Rydberg blockade on a line of 15, at detuning Δ = 2

15 atoms are numbered along a line, and first and second neighbours are blockaded. No such pair may be doubly excited. In units of half the Rabi frequency, H = −Σ σˣᵢ − Δk on the allowed configurations, where k counts excited atoms and Δ = 2. Bound the lowest energy E₀.

Bounds, including those on Hψ/ψ, ⟨k⟩ and the cliques' levels, are rounded outwards (lower ones down, upper ones up). Widths come from the printed bounds.

Keeping the blockade only inside the cliques {1,2,3}, {4,5,6}, {7,8,9}, {10,11,12}, {13,14,15} enlarges the space, which can only lower the energy. Each clique is then a superatom whose drive grows as √size, with lowest level −(2 + √(4 + 4×3))/2 = −3, so E₀ ≥ −5×3 = −15.

Off-diagonal elements are ≤ 0, so E₀ ≥ min Hψ/ψ for any ψ > 0 (Barta). The N(k) configurations with k excitations leave at most F(k) atoms free to be excited. Take ψ = 1ᵏ. Then Hψ/ψ (last column) is lowest for an excited set that leaves the most free:
k | N | such a set | its free atoms | F | −k − 2k − F ≥
0 | 1 | {} | {1…15} | 15 | −15
1 | 15 | {1} | {4…15} | 12 | −15
2 | 78 | {1,4} | {7…15} | 9 | −15
3 | 165 | {1,4,7} | {10…15} | 6 | −15
4 | 126 | {1,4,7,10} | {13,14,15} | 3 | −15
5 | 21 | {1,4,7,10,13} | {} | 0 | −15
So this ψ gives E₀ ≥ −15.00. From above, ψ = 1.2ᵏ weights the rows by N×1.44ᵏ ≈ 1, 21.6, 162, 493, 542, 130. The unrounded weights give ⟨k⟩ ≥ 3.440, so E₀ ≤ −(2 + 2/1.2)⟨k⟩ ≤ −12.61.

Now let ψ be any function of k. Barta gives E₀ ≥ −15 if every ratio r(k) = ψ(k+1)/ψ(k) has F(k)r(k) ≤ 15 − 2k − k/r(k−1). Rounding each down:
  r(0) = 15/15 → 1
  r(1) = (15 − 2 − 1/1)/12 → 1
  r(2) = (15 − 4 − 2/1)/9 → 1
  r(3) = (15 − 6 − 3/1)/6 → 1
  r(4) = (15 − 8 − 4/1)/3 → 1
and finally 15 − 10 − 5/1 ≈ 0 ≥ 0. This is a tridiagonal eigenproblem with squared off-diagonals (k+1)F(k) = 15, 24, 27, 24, 15. Rayleigh's upper bound replaces F(k) by its mean (k+1)N(k+1)/N(k), giving 15, 2²×78/15 ≈ 20.8, 3²×165/78 ≈ 19.0, 4²×126/165 ≈ 12.2, 5²×21/126 ≈ 4.17.

Barta's and Rayleigh's bounds, each optimized separately, with parameters counted after symmetry and widths relative to the 3.3694 that driving provably gains below −10:
  ψ(k), from the two tridiagonal eigenvalues (5 parameters): [−15.0000, −12.7268], 67%
  a factor per excited atom (8 parameters): [−15.0000, −13.2240], 53%
  × a function of k (12 parameters): [−14.6810, −13.2365], 43%
  × a factor per free atom (19 parameters, 0.1 s): [−13.7597, −13.3432], 12%
  × pair factors at distance 2 in the blockade graph (24 parameters): [−13.5929, −13.3488], 7.2%
  eigenvector (all 406 configurations): [−13.3695, −13.3694]

Eigenvectors also give E₀ ≥ −12.4263 at Δ = 1.75 and −14.3549 at 2.25. By concavity in Δ, the ground state's ⟨k⟩ lies between 4(13.3694 − 12.4263) = 3.7724 and 4(14.3549 − 13.3694) = 3.942.